LiB⁷⁺ at a bond length of 0.2: from a local energy fitted at a few configurations to a proof

An electron moves around two fixed nuclei on the z axis: A, of charge 5, at z = −0.1, and B, of charge 3, at z = 0.1. The boron nucleus is A, not B. The electron's distances are a from A and b from B. E is the ground-state energy. In atomic units, without the constant Coulomb energy between A and B,
  H = −∇²/2 + V, with V = −5/a − 3/b.
A large variational calculation gives E ≈ −25.3246 (computed), and the continuum starts at 0. The task is to prove a lower bound without a basis set.

The configurations are |a − b| ≤ 0.2 ≤ a + b. Let c = (a² + b² − 0.04)/(2ab), the cosine of the angle between the directions to A and B. The lowest state is unique and has no nodes, so it is a function of a and b. With Δ = ∇²,
  |∇a|² = 1, |∇b|² = 1, ∇a·∇b = c, Δa = 2/a, Δb = 2/b.

The local energy of φ = exp(−S) is
  W = Hφ/φ = V + ΔS/2 − |∇S|²/2.
For any state ψ of this form, integration by parts gives ⟨ψ|H − W|ψ⟩ = ∫|∇ψ − ψ∇φ/φ|²/2 ≥ 0, so E ≥ inf W (Barta's inequality). Here S must be finite inside the region. It may have cusps, but no kink across a surface, which would add a delta function to W. It is easy to choose the coefficients that maximize the lowest W on a sample of configurations, but that proves nothing, since the optimum tends to push W down wherever it is not sampled. So minimize W numerically to find a counterexample, a simple configuration where W is lower, add it to the sample, and optimize again. The coefficients are rounded one at a time, optimizing the rest again. Rounding can lower W a little. The final bound is a round number just below inf W, and its gap to E comes from the printed numbers. Where W can diverge, the constraint is that its leading coefficient is not negative. Limits are for ε → 0⁺.

Take S = αa + βb + γ(a − b)² + δ ln(0.2 + ab) + η(a − b)³, for which
  ∂S/∂a = α + 2γ(a − b) + 3η(a − b)² + δb/(0.2 + ab),
  ∂S/∂b = β − 2γ(a − b) − 3η(a − b)² + δa/(0.2 + ab),
  ΔS = 2α/a + 4γ(a − b)/a + 6η(a − b)²/a + 2β/b − 4γ(a − b)/b − 6η(a − b)²/b + 4γ + 12η(a − b) − 4γc − 12ηc(a − b) + 2δa/(b(0.2 + ab)) + 2δb/(a(0.2 + ab)) + 2δc/(0.2 + ab) − δa²/(0.2 + ab)² − δb²/(0.2 + ab)² − 2δabc/(0.2 + ab)².
The last three terms of S were picked by scanning about 30 simple ones, with constants sized from the variational wave function. That scan already optimized S over all configurations, and proved E ≥ −25.461 with
  S = 4.24a + 2.073b − 1.7(a − b)² + 0.23 ln(0.2 + ab) − 0.7(a − b)³.
Here the coefficients are found again from a sample, and the known optimum's gap to E sets how finely to round, and when to stop.

Begin with a sample of typical configurations, drawn at random from the variational wave function and moved to the nearest points of a coarse grid:
  a = 0.15, b = 0.25 (on the side of A): W ≈ −45.333 + 6.6667α + 4β + 0.26667γ + 10.918δ − 0.16η − (0.70711α + 0.42426β − 0.056569γ + 1.0123δ + 0.0084853η)² − (0.56569β + 0.11314γ + 0.35728δ − 0.016971η)²
  a = 0.42, b = 0.58 (on the side of A): W ≈ −17.077 + 2.381α + 1.7241β − 0.15107γ + 4.4288δ + 0.022069η − (0.70711α + 0.68621β − 0.0066879γ + 1.5742δ + 0.0016051η)² − (0.17065β + 0.054607γ + 0.16157δ − 0.013106η)²
  a = 0.35, b = 0.25 (on the side of B): W ≈ −26.286 + 2.8571α + 4β + 0.11429γ + 8.2398δ + 0.068571η − (0.70711α + 0.58589β + 0.024244γ + 1.3281δ + 0.0036365η)² − (0.3959β − 0.079179γ + 0.48196δ − 0.011877η)²
  a = 0.19, b = 0.09 (on the side of B): W ≈ −59.65 + 5.263α + 11.11β + 0.5848γ + 11.96δ + 0.3509η − (0.7071α + 0.08684β + 0.1241γ + 0.3691δ + 0.01861η)² − (0.7018β − 0.1404γ + 0.6142δ − 0.02105η)²
  a = 0.24, b = 0.04 (on the axis, on the side of B): W ≈ −95.833 + 4.1667α + 25β − 8.3333γ + 33.3δ − 2.5η − (0.70711α + 0.70711β + 0.94461δ)²
  a = 0.1, b = 0.3 (on the axis, on the side of A): W ≈ −60 + 10α + 3.333β − 2.667γ + 17.33δ + 0.8η − (0.7071α + 0.7071β + 1.23δ)²

Round 1. The best coefficients for the sample are about η = 2.7, δ = 1.72, γ = 0.026, β = 1.06 and α = 1.565, and the lowest W in it is then −24.695. That is above the computed E, so W must be lower somewhere else.
A counterexample is a = ε, b = 0.2 + ε (at A), where
  εW → α − 2γ/5 + δ + 3η/25 − 5.
With these coefficients that is −1.4, so W → −∞. Add it to the sample.

Round 2. The best coefficients for the sample are about η = 3.7, δ = 1.23, γ = −1.5, β = 1.236 and α = 2.728, and the lowest W in it is then −25.141. That is above the computed E, so W must be lower somewhere else.
A counterexample is a = 0.2, b = ε (at B), where
  εW → β − 2γ/5 + δ − 3η/25 − 3.
With these coefficients that is −0.38, so W → −∞. Add it to the sample.

Round 3. The best coefficients for the sample are about η = 1.5, δ = 0.9, γ = −1.815, β = 1.554 and α = 3.196, and the lowest W in it is then −25.218. That is above the computed E, so W must be lower somewhere else.
A counterexample is a = 0.003, b = 0.197 (between A and B, on the side of A), where
  W ≈ −1681.9 + 333.33α + 5.0761β − 123.36γ + 321.99δ + 34.735η − (0.70711α − 0.70711β − 0.54871γ + 0.68387δ + 0.15968η)².
With these coefficients that is −51.9. Add it to the sample.

Round 4. The best coefficients for the sample are about η = 1.1, δ = 0.74, γ = −1.82, β = 1.666 and α = 3.47, and the lowest W in it is then −25.258. That is above the computed E, so W must be lower somewhere else.
A counterexample is a = 0.02, b = 0.18 (between A and B, on the side of A), where
  W ≈ −266.67 + 50α + 5.5556β − 10.222γ + 39.53δ + 1.4933η − (0.70711α − 0.70711β − 0.45255γ + 0.55568δ + 0.10861η)².
With these coefficients that is −41.3. Add it to the sample.

Round 5. The best coefficients for the sample are about η = −0.5, δ = 0.285, γ = −1.6, β = 2.033 and α = 4.1731, and the lowest W in it is then −25.325.
A counterexample is a = 0.05, b = 0.15 (between A and B, on the side of A), where
  W ≈ −120 + 20α + 6.6667β + 1.3333γ + 11.129δ − 0.8η − (0.70711α − 0.70711β − 0.28284γ + 0.34077δ + 0.042426η)².
With these coefficients that is −25.715. Add it to the sample.

Round 6. The best coefficients for the sample are about η = −0.57, δ = 0.266, γ = −1.59, β = 2.051 and α = 4.191, and the lowest W in it is then −25.338.
A counterexample is a = 0.05, b = 0.19 (on the side of A), where
  W ≈ −115.7895 + 20α + 5.263158β − 1.978947γ + 18.61905δ − 0.03536842η − (0.7071068α − 0.0521026β − 0.2125786γ + 0.6288552δ + 0.04464151η)² − (0.7051846β + 0.1974517γ + 0.1683018δ − 0.04146485η)².
With these coefficients that is −25.629. Add it to the sample.

Round 7. The best coefficients for the sample are about η = −0.5, δ = 0.26, γ = −1.65, β = 2.048 and α = 4.211, and the lowest W in it is then −25.375.
A counterexample is a = 0.5, b = 0.3 (on the axis, on the side of B), where
  W ≈ −20 + 2α + 3.333β − 0.5333γ + 6.721δ − 0.16η − (0.7071α + 0.7071β + 1.616δ)².
With these coefficients that is −25.528. Add it to the sample.

Round 8. The best coefficients for the sample are about η = −0.9, δ = 0.25, γ = −1.73, β = 2.077 and α = 4.2006, and the lowest W in it is then −25.383.
A counterexample is a = 0.2, b = 0.4 (on the axis, on the side of A), where
  W ≈ −32.5 + 5α + 2.5β − γ + 10.2δ + 0.3η − (0.7071α + 0.7071β + 1.515δ)².
With these coefficients that is −25.504. Add it to the sample.

Round 9. The best coefficients for the sample are about η = −0.73, δ = 0.256, γ = −1.75, β = 2.063 and α = 4.2, and the lowest W in it is then −25.403.
A counterexample is a = 0.1, b = 0.15 (on the side of A), where
  W ≈ −70 + 10α + 6.667β + 2.167γ + 8.644δ − 0.35η − (0.7071α − 0.1768β − 0.08839γ + 0.4111δ + 0.006629η)² − (0.6847β + 0.06847γ + 0.3184δ − 0.005135η)².
With these coefficients that is −25.649. Add it to the sample.

Round 10. The best coefficients for the sample are about η = −0.57, δ = 0.232, γ = −1.66, β = 2.07 and α = 4.227, and the lowest W in it is then −25.416.
A counterexample is a = 0.1, b = 0.2 (on the side of A), where
  W ≈ −65 + 10α + 5β + 0.5γ + 11.88δ − 0.3η − (0.70711α + 0.17678β − 0.10607γ + 0.72318δ + 0.01591η)² − (0.68465β + 0.13693γ + 0.31121δ − 0.02054η)².
With these coefficients that is −25.519. Add it to the sample.

Round 11. The best coefficients for the sample are about η = −0.7, δ = 0.22, γ = −1.73, β = 2.083 and α = 4.257, and the lowest W in it is then −25.442.
A counterexample is a = 0.44, b = 0.24 (on the axis, on the side of B), where
  W ≈ −23.8636 + 2.27273α + 4.16667β − 0.757576γ + 8.58064δ − 0.227273η − (0.707107α + 0.707107β + 1.57341δ)².
With these coefficients that is −25.473. Add it to the sample.

Round 12. The best coefficients for the sample are about η = −0.78, δ = 0.23, γ = −1.76, β = 2.079 and α = 4.246, and the lowest W in it is then −25.444.
A counterexample is a = 0.15, b = 0.15 (in the midplane), where
  W = −α²/2 − αβ/9 − 200αδ/267 − β²/2 − 200βδ/267 − 4000δ²/7921 + 20α/3 + 20β/3 + 16γ/9 + 640400δ/71289 − 160/3.
With these coefficients that is −25.502. Add it to the sample.

Round 13. The best coefficients for the sample are about η = −0.75, δ = 0.24, γ = −1.706, β = 2.067 and α = 4.23, and the lowest W in it is then −25.449.
A counterexample is a = 0.26, b = 0.46 (on the axis, on the side of A), where
  W ≈ −25.7525 + 3.84615α + 2.17391β − 0.668896γ + 7.8956δ + 0.200669η − (0.707107α + 0.707107β + 1.59298δ)².
With these coefficients that is −25.481. Add it to the sample.

Round 14. The best coefficients for the sample are about η = −0.72, δ = 0.21, γ = −1.73, β = 2.091 and α = 4.262, and the lowest W in it is then −25.449.
A counterexample is a = 0.22, b = 0.11 (on the side of B), where
  W ≈ −50 + 4.5455α + 9.0909β + 0.15289γ + 12.234δ + 0.21545η − (0.70711α + 0.2995β + 0.089674γ + 0.64082δ + 0.014796η)² − (0.64055β − 0.14092γ + 0.62855δ − 0.023252η)².
With these coefficients that is −25.491. Add it to the sample.

Round 15. The best coefficients for the sample are about η = −0.7, δ = 0.23, γ = −1.7, β = 2.072 and α = 4.24, and the lowest W in it is then −25.456.
No configuration is much lower now. With S = 4.24a + 2.072b − 1.7(a − b)² + 0.23 ln(0.2 + ab) − 0.7(a − b)³, the inequality W ≥ −25.47, with its denominators cleared, was verified rigorously for all configurations by Bernstein subdivision. That proves E ≥ −25.47, which leaves a gap of 0.15 to the computed E. This bound is worse than the −25.461 that the scan had already proved. Without rounding, the lowest W in the sample could reach −25.454 (computed). So no coefficients can give more than about that, and the rest of the gap needs more terms.